Enclosing the natural occupation numbers of 3-methylindole

3-Methylindole, C₉H₉N, has the SMILES Cc1c[nH]c2ccccc12, whose order numbers its heavy atoms. Its heavy atoms are held planar, with these (x, y, z) in Å and their images under x → −x: C1 (0, −1.27, −2.45), C2 (0, −0.14, −1.47), C3 (0, 1.20, −1.75), N4 (0, 1.94, −0.58), C5 (0, 1.07, 0.50), C6 (0, 1.32, 1.87), C7 (0, 0.22, 2.73), C8 (0, −1.09, 2.23), C9 (0, −1.34, 0.86), C10 (0, −0.25, −0.03), H on C1 (0.88, −1.92, −2.33), H on C1 (0, −0.90, −3.49). The other hydrogens lie on the outer bisectors, with C–H = 1.09 Å and N–H = 1.01 Å. π means odd in x. Ĥ is the Coulomb Hamiltonian of 8 of its 12 valence π electrons (62 electrons in all are frozen) in 8 orbitals: π₃² π₄² π₅² π₆² of Hartree–Fock (RHF) in 6-31G, and the lowest 4 of the 5 virtual π combinations closest to the STO-3G space. Its rounded integrals define a finite-basis problem, not the continuum one. Energies are in mEh, with totals counted from E(RHF) = −400.356 Eh. The Fock levels are π₃ −460 (22% on C8), π₄ −370, π₅ −298 (28% on C8), π₆ −273 (22% on C2), π₇ 210 (23% on C9), π₈ 261 (31% each on C5 and C8), π₉ 334 (31% on C2) and π₁₀ 477 (20% on C10). Percentages are uncertified weights of orbitals on atoms and, below, of vectors in excitations i → a of the RHF determinant (only the largest are listed).

ψ is the lowest of 1764 ¹A′ states (in Cs), and n₁ ≥ … ≥ n₈ are the eigenvalues of its spin-summed one-electron density matrix. Given sharp floors L under its energy and β under the next level, bound them from the energies E and occupations of trial states φ: the normalized Møller–Plesset wavefunctions through a given order. Bounds are rounded outwards. Widths are taken from the printed bounds; other table entries, intermediate steps and diagnostics use unrounded values.

As an exception, sums of occupations come from their rounded bounds. The margin (±) from Weyl's inequality is rounded up.

The second ¹A′ level (44% π₅ → π₇), rounded down, is β = 161. A verified Cholesky factorization of Ĥ − β plus a rank-one term proves that only ψ lies below it (this step needs the whole matrix, and is not timed below). A converged Temple bound gives L ≈ −76.69744. By Eckart, the angle between φ and ψ has sin²θ ≤ (E − L)/(β − L). Half of any orbital's occupation is a probability, sin²α, and no measurement separates two states by more than their angle, so α moves by at most θ. By min–max this holds for each n_k.

Order 2 lies 4.2598 above L, so θ ≤ arcsin √(4.2598/237.697) ≈ 0.1343. Its n₅ = 0.0510 has α = 0.1604, so ψ's lies between 2 sin²(0.1604 − θ) and 2 sin²(0.1604 + θ), in [0.001, 0.169]. Its n₄ = 1.9506 has α = 1.4129, so ψ's lies between 2 sin²(1.4129 − θ) and 2 sin²(1.4129 + θ), in [1.834, 1.999]. Weyl's inequality with the trace distance gives only n₅ = 0.0510 ± 0.268, which does not even prove it positive. The last column divides by the uncertified true n₅ = 0.0818.
φ | dimension | ms to find φ | E − L | θ ≤ | true θ (uncertified) | n₄ of φ | of ψ | n₅ of φ | of ψ | width/n₅
RHF | 1 | <0.1 | 76.7 | 0.605 | 0.33 | 2 | [1.354, 2] | 0 | [0, 0.646] | 7.9
order 1 | 153 | 2 | 15.1 | 0.255 | 0.16 | 1.9725 | [1.735, 2] | 0.0286 | [0, 0.268] | 3.3
order 2 | 1195 | 4 | 4.26 | 0.135 | 0.084 | 1.9506 | [1.834, 1.999] | 0.0510 | [0.001, 0.169] | 2.1
order 3 | 1747 | 5 | 1.28 | 0.0736 | 0.045 | 1.9370 | [1.875, 1.979] | 0.0647 | [0.022, 0.127] | 1.3
order 4 | 1764 | 7 | 0.382 | 0.0401 | 0.024 | 1.9290 | [1.896, 1.956] | 0.0727 | [0.045, 0.106] | 0.75
order 6 | 1764 | 10 | 0.0303 | 0.0113 | 0.0065 | 1.9221 | [1.913, 1.931] | 0.0796 | [0.071, 0.089] | 0.22
order 8 | 1764 | 14 | 0.00202 | 0.00292 | 0.0016 | 1.9203 | [1.9179, 1.9226] | 0.0814 | [0.0791, 0.0838] | 0.057

With order 8's θ ≤ 0.00292:
occupation | φ's natural orbital | in φ | α | in ψ
n₁ | 72% π₃ | 1.9767 | 1.4627 | [1.9754, 1.9780]
n₂ | 67% π₄ | 1.9588 | 1.4268 | [1.9571, 1.9605]
n₃ | 88% π₅ | 1.9341 | 1.3882 | [1.9319, 1.9362]
n₄ | 80% π₆ | 1.9203 | 1.3698 | [1.9179, 1.9226]
n₅ | 98% π₇ | 0.0814 | 0.2032 | [0.0791, 0.0838]
n₆ | 96% π₈ | 0.0651 | 0.1814 | [0.0630, 0.0672]
n₇ | 97% π₉ | 0.0417 | 0.1448 | [0.0400, 0.0434]
n₈ | 96% π₁₀ | 0.0220 | 0.1050 | [0.0207, 0.0233]

The weak occupations, from n₅ on, add up to [0.202, 0.218], while 8 less the others gives [0.202, 0.218]. Between 0.02 and 1.98, a common rule for choosing active orbitals, lie n₁ to n₈, and provably no others. Lowering L by 0.1 would widen n₅ to [0.065, 0.099], by 1 to [0.038, 0.141] and by 10 to [0, 0.312].